A moment bootstrap for the spinless t–V model on the square lattice with diagonal bonds at n = 2/5

Spinless fermions move on an infinite two-dimensional lattice. The bond vectors, in the lattice basis, are of two types:
  α (sides): (1,0), (0,1), with t = 1, V = 6
  β (diagonals): (1,1), (1,−1), with t = −0.5, V = 3
Each site has eight bonds.

  H = Σ_bonds [−t T_ij + V n_i n_j],

with T_ij = c†_i c_j + h.c. and n_i = c†_i c_i. There are n = 2/5 fermions per site, and e is the ground-state energy per site. Which families of operators raise the lower bound on e most?

Bounds on e are rounded outwards (lower ones down, upper ones up), and a tiny safety margin can shift even round values. Gaps and percentages come from the rounded bounds.

For any operators O_a, the matrix ⟨O_a† O_b⟩ is positive semidefinite. The expectation values (moments) of a ground state averaged over the symmetries of H obey this. So the least energy of all symmetric moments that do, and that have the given density, is a lower bound, which a sum of squares certifies. Sites are named by position, so 10 is the site at (1,0). The equation of motion
  [c(11), H] = 0.5 [c(00) + c(02) + c(20) + c(22)] − [c(01) + c(10) + c(12) + c(21)] + 3 [n(00) + n(02) + n(20) + n(22)] c(11) + 6 [n(01) + n(10) + n(12) + n(21)] c(11)
suggests which O to try.

Positive density matrices on single bonds, kept throughout, give e ≥ −2.4001. At that optimum the amplitudes g = ⟨c†_i c_j⟩ around a site have Σg² = 8 × 0.400² ≈ 1.280, above Pauli's limit ⟨n⟩(1 − ⟨n⟩) = 0.400 × 0.600 ≈ 0.240. Operators are taken from windows: those of radius 0 to 4, counted in bonds, around the sites 00 01 hold 2, 12, 30, 56 and 90 sites. Taking as O every c_i and c†_i in the largest window gives −0.7488. With windows of radius 0, 1, 2, 3 and 4 this bound is −2.4001, −0.8001, −0.7675, −0.7524 and −0.7488.

Upper bounds come from trial states. Uncorrelated sites, filled at random, have energy 2.88. A Hartree–Fock state in a quadrupled cell (densities that differ by up to 0.88 on equivalent sites) gives e ≤ 1.4531. Separate strips holding 17/20 of the bonds, in matrix-product states of bond dimension 120, give e ≤ 1.3953. A gap is the distance from a lower bound to 1.3953, relative to the energy 2.88 − 1.3953 = 1.4847 gained over the uncorrelated sites.

Each round now tries every remaining family and keeps the best. One-site operators fill the window of radius 2, and the others that of radius 1, which has 29 bonds. Here a pair i, j is a bond; a triple i, j, k is any three connected sites; l is two bonds from i; ñ_i = n_i − ½. Adjoints are included. The 6-site ρ is the density matrix of the sites 00 01 02 10 11 12. A ground state also has ⟨[H, O]⟩ = 0, which is tried for number-conserving O of low degree whose equation needs no new moments. Each entry is the rise of the rounded lower bound, in percent of the distance 2.1441 from −0.7488 to the upper bound, and 0 stands for anything under 0.05.
family | new moments at first | round 1 | round 2 | round 3 | round 4
{n_i, c†_i c_j} | 115 | 82.8 | 2.1 | 0.3 | kept
c_i c_j | 37 | 13.8 | 0.1 | 0 | 0
ñ_i c_j | 263 | 82.7 | 3.0 | kept | kept
c_i c_j c_k | 488 | 56.0 | 0.1 | 0 | 0
c†_i c_l | 102 | 0 | 0 | 0 | 0.2
c_i c_l | 59 | 0 | 0 | 0 | 0
6-site ρ | 134 | 84.5 | kept | kept | kept
⟨[H, O]⟩ = 0 | 0 | no equations | no equations | no equations | 0
Most of what {n_i, c†_i c_j} offered in round 1 is also supplied by 6-site ρ. Most of what ñ_i c_j offered in round 1 is also supplied by 6-site ρ.

In the ladder each row adds to those above it. The last columns are some uncertified means at one optimum. Sums and limits use their unrounded values.
added | moments | largest matrix | seconds for this solve alone | lower bound | gap | T_ij on α | n_i n_j on α | T_ij on β | n_i n_j on β | Σg² | Pauli's limit
bonds only | 5 | 2 | <0.1 | −2.4001 | 256% | 0.800 | 0.000 | −0.800 | 0.000 | 1.280 | 0.240
c_i | 56 | 90 | 0.2 | −0.7488 | 144% | 0.356 | 0.000 | −0.037 | 0.000 | 0.128 | 0.240
6-site ρ | 190 | 90 | 0.4 | 1.0622 | 22% | 0.343 | 0.080 | −0.059 | 0.142 | 0.121 | 0.240
ñ_i c_j | 416 | 148 | 2 | 1.1260 | 18% | 0.331 | 0.079 | −0.019 | 0.143 | 0.110 | 0.240
{n_i, c†_i c_j} | 505 | 148 | 1 | 1.1320 | 18% | 0.328 | 0.076 | −0.018 | 0.149 | 0.108 | 0.240
c†_i c_l | 678 | 148 | 2 | 1.1373 | 17% | 0.322 | 0.078 | −0.023 | 0.146 | 0.104 | 0.240
all the others at once | 1020 | 148 | 4 | 1.1385 | 17% | 0.321 | 0.078 | −0.025 | 0.146 | 0.104 | 0.240

From the bound 1.1373 after round 4, leaving out 6-site ρ costs 0.0706; c_i costs 0.0175; ñ_i c_j costs 0.0175; {n_i, c†_i c_j} costs 0.0113; c†_i c_l costs 0.0053.

The gap 0.2568 of the best bound splits among the terms of H by the difference of their uncertified means:
term | coefficient per site | mean in the bound | in the best trial state | part of the gap
T_ij on α bonds | −2 | 0.32141 | 0.26454 | 0.114
n_i n_j on α bonds | 12 | 0.07760 | 0.06383 | −0.165
T_ij on β bonds | 1 | −0.02466 | 0.02749 | 0.052
n_i n_j on β bonds | 6 | 0.14580 | 0.18849 | 0.256

Result: 1.1385 ≤ e ≤ 1.3953, a gap of 17%. The best mean-field energy found, 1.4531, is too high by 0.0578 to 0.3146.